Second-order bounds on the quadrupole moment Θ_xx of [CH₂CHCHCHO]⁻

C₄H₅O⁻ is the planar all-trans zigzag CH₂–CH–CH–CH–O, numbered 1 to 5 in that order. Its chain bonds lie in the yz plane at ±30° to +y, with the even atoms towards +z, and all its angles are 120°. It has C1–C2 = 1.38, C2–C3 = 1.43, C3–C4 = 1.41, C4–O5 = 1.26 and C–H = 1.09 Å. Ĥ is the Coulomb Hamiltonian of 6 π electrons (32 more are frozen) in 5 orbitals: π₁² π₂² π₃² of Hartree–Fock (RHF) in cc-pVDZ, and the 2 virtual π combinations closest to the STO-3G space. Its rounded integrals define a finite-basis problem, not the continuum one. Energies are in Eh, with totals counted from E(RHF) = −229.205 Eh. The Fock levels are π₁ −0.304 (44% on O5), π₂ −0.215 (38% on C2), π₃ −0.050 (42% on C3), π₄ 0.438 and π₅ 0.590 (32% on C3). Percentages are uncertified weights of orbitals on atoms and, below, of vectors in excitations i → a of the RHF determinant (only the largest are listed).

ψ is the lowest of 50 ¹A′ states (in Cs), and A is the quadrupole moment Θ_xx, ½Σq(3x² − r²) over all charges q, about the centre of nuclear charge (in ea₀²). Operators are projected on these states. Enclose ⟨A⟩ in ψ with a width quadratic in the error of the trial states φ: the normalized Møller–Plesset wavefunctions through a given order. A sharp floor under the second level may be used. Bounds are rounded outwards. Widths are taken from the printed bounds; other table entries, intermediate steps and diagnostics use unrounded values.

As exceptions, shares of the width and ratios quoted in the text come from the printed numbers. The bound s on the sine of φ's angle to ψ is rounded up.

The one-electron matrix of A has the rounded eigenvalues −1.34, 1.78, 2.13, 8.89, 9.21, and the nuclei and frozen electrons add −19.13. Filling the unrounded ones from either end with 3 pairs gives A₋ = −14 ≤ A ≤ A₊ = 21.4. The second ¹A′ level (85% π₃ → π₄), rounded down, is β = 0.234. A verified Cholesky factorization of Ĥ − β plus a rank-one term proves that only ψ lies below it (this step needs the whole matrix, and is not timed below). Let E and a be the means in φ, r = (Ĥ − E)φ, σ = ‖r‖ and f = (A − a)φ. By Temple and Eckart, the sine of φ's angle to ψ is at most s = σ/√(σ² + (β − E)²).

For x ⊥ φ, subtracting [Ĥ, |x⟩⟨φ| − |φ⟩⟨x|] from A leaves ⟨A⟩ unchanged since ψ is an eigenstate (the hypervirial theorem). In φ, the mean becomes a′ = a − 2⟨r, x⟩ and the spread ρ = ‖f − Kx‖, where K is Ĥ − E projected off φ. Splitting ψ along and across φ then puts ⟨A⟩ between a′ ∓ 2sρ + s²(A∓ − a′ ∓ 2σ‖x‖), and solving Kx ≈ f removes the term linear in s.

Order 3 has E = −0.0383 and σ = 0.01367, so s = 0.01367/√(0.01367² + 0.2723²) ≈ 0.0502. It has a = 6.454, ‖f‖ = 5.715 and ⟨r, f⟩ = 0.0204. On f, K has mean 0.45232 and root mean square 0.46277, so the best multiple is x = (0.45232/0.46277²) f = 2.11 f, with ρ = 5.715×√(1 − (0.45232/0.46277)²) ≈ 1.21. With x minimizing ρ among m vectors f, Kf, …:
m | ms | ρ | ‖x‖ | a′ | 2sρ | lower | upper
0 | – | 5.72 | 0 | 6.454 | 0.573 | 5.8 | 7.1
1 | 0.7 | 1.21 | 12.1 | 6.368 | 0.121 | 6.19 | 6.53
2 | 2 | 0.342 | 12.9 | 6.347 | 0.0343 | 6.26 | 6.43
4 | 3 | 0.0672 | 13.0 | 6.344 | 0.00674 | 6.28 | 6.39
8 | 5 | 0.00479 | 13.0 | 6.345 | 0.000480 | 6.292 | 6.385
16 | 8 | 7.67×10⁻⁶ | 13.0 | 6.345 | 7.69×10⁻⁷ | 6.292 | 6.384

At m = 4 the bounds are 6.344 − 0.00674 − 0.00252×(20.34 + 0.36) and 6.344 + 0.00674 + 0.00252×(15.06 + 0.36). The two terms in ρ are then 12% of the width, against 88% at m = 0. The last x is 42% π₃ → π₅, 38% π₂ → π₄ and 5.7% π₁ → π₄, and its largest contributions to a′ − a are −0.038 (π₂ → π₄), −0.012 (π₁ → π₄) and −0.0094 (π₁ π₃ → π₄²).

Diagonalization gives 6.34631, from which these errors are counted. Each row uses the first m within 15% of its best width, and the last column divides its width by 0.495, the distance from RHF's 6.841 to the uncertified true 6.346 (A₋ or A₊ marks a bound no better than that):
φ | dimension | σ | s | error of a | of the last a′ | width at m = 0 | m used | lower | upper | relative width
RHF | 1 | 0.186 | 0.622 | 0.49 | −0.088 | 31 | 2 | −5 | 16 | 42
order 1 | 28 | 0.0664 | 0.242 | 0.47 | −0.029 | 7.9 | 4 | 4.9 | 7.4 | 5.1
order 2 | 50 | 0.0295 | 0.109 | 0.24 | −0.0070 | 3.0 | 4 | 6.07 | 6.55 | 0.97
order 3 | 50 | 0.0137 | 0.0502 | 0.11 | −0.0014 | 1.3 | 4 | 6.28 | 6.39 | 0.22
order 4 | 50 | 0.00638 | 0.0235 | 0.041 | −0.00026 | 0.56 | 8 | 6.334 | 6.355 | 0.042
order 6 | 50 | 0.00139 | 0.00509 | 0.0031 | −6.5×10⁻⁶ | 0.12 | 8 | 6.34574 | 6.34674 | 0.0020

From order 1 to order 6, s falls 48-fold, the plain width 66-fold and the corrected one 2500-fold. The RHF value, 6.841065, is first excluded by order 2, and order 6 proves that correlation in this space lowers ⟨A⟩ by 0.49432 to 0.49533 ea₀². ⟨A⟩ is positive, as order 1 is the first to prove. Of the uncertified shift, −0.495, changes of occupation (chiefly π₁ −0.020, π₂ −0.035, π₃ −0.036, π₄ +0.057 and π₅ +0.034) supply −0.014. The other −0.481 is off-diagonal, A_pq times the density matrix, with its largest terms from π₂–π₄ (2×3.12×(−0.0392) ≈ −0.24), π₁–π₄ (2×1.22×(−0.0324) ≈ −0.079) and π₃–π₄ (2×0.896×(−0.0260) ≈ −0.047).

Changing C1–C2 from 1.38 Å, with new orbitals, order 6 gives:
C1–C2 | RHF | range | s | m | ρ | a′ | lower | upper
1.20 Å | 6.59 | [−12.3, 20.7] | 0.0038 | 8 | 0.0038 | 6.29043 | 6.29014 | 6.29066
1.50 Å | 7.18 | [−15.3, 21.9] | 0.0062 | 8 | 0.0060 | 6.5202 | 6.5192 | 6.5209
1.70 Å | 7.99 | [−17.6, 22.7] | 0.0077 | 16 | 1.6×10⁻⁵ | 7.1137 | 7.1121 | 7.1146

So ⟨A⟩ rises at each step from 1.20 Å to 1.70 Å.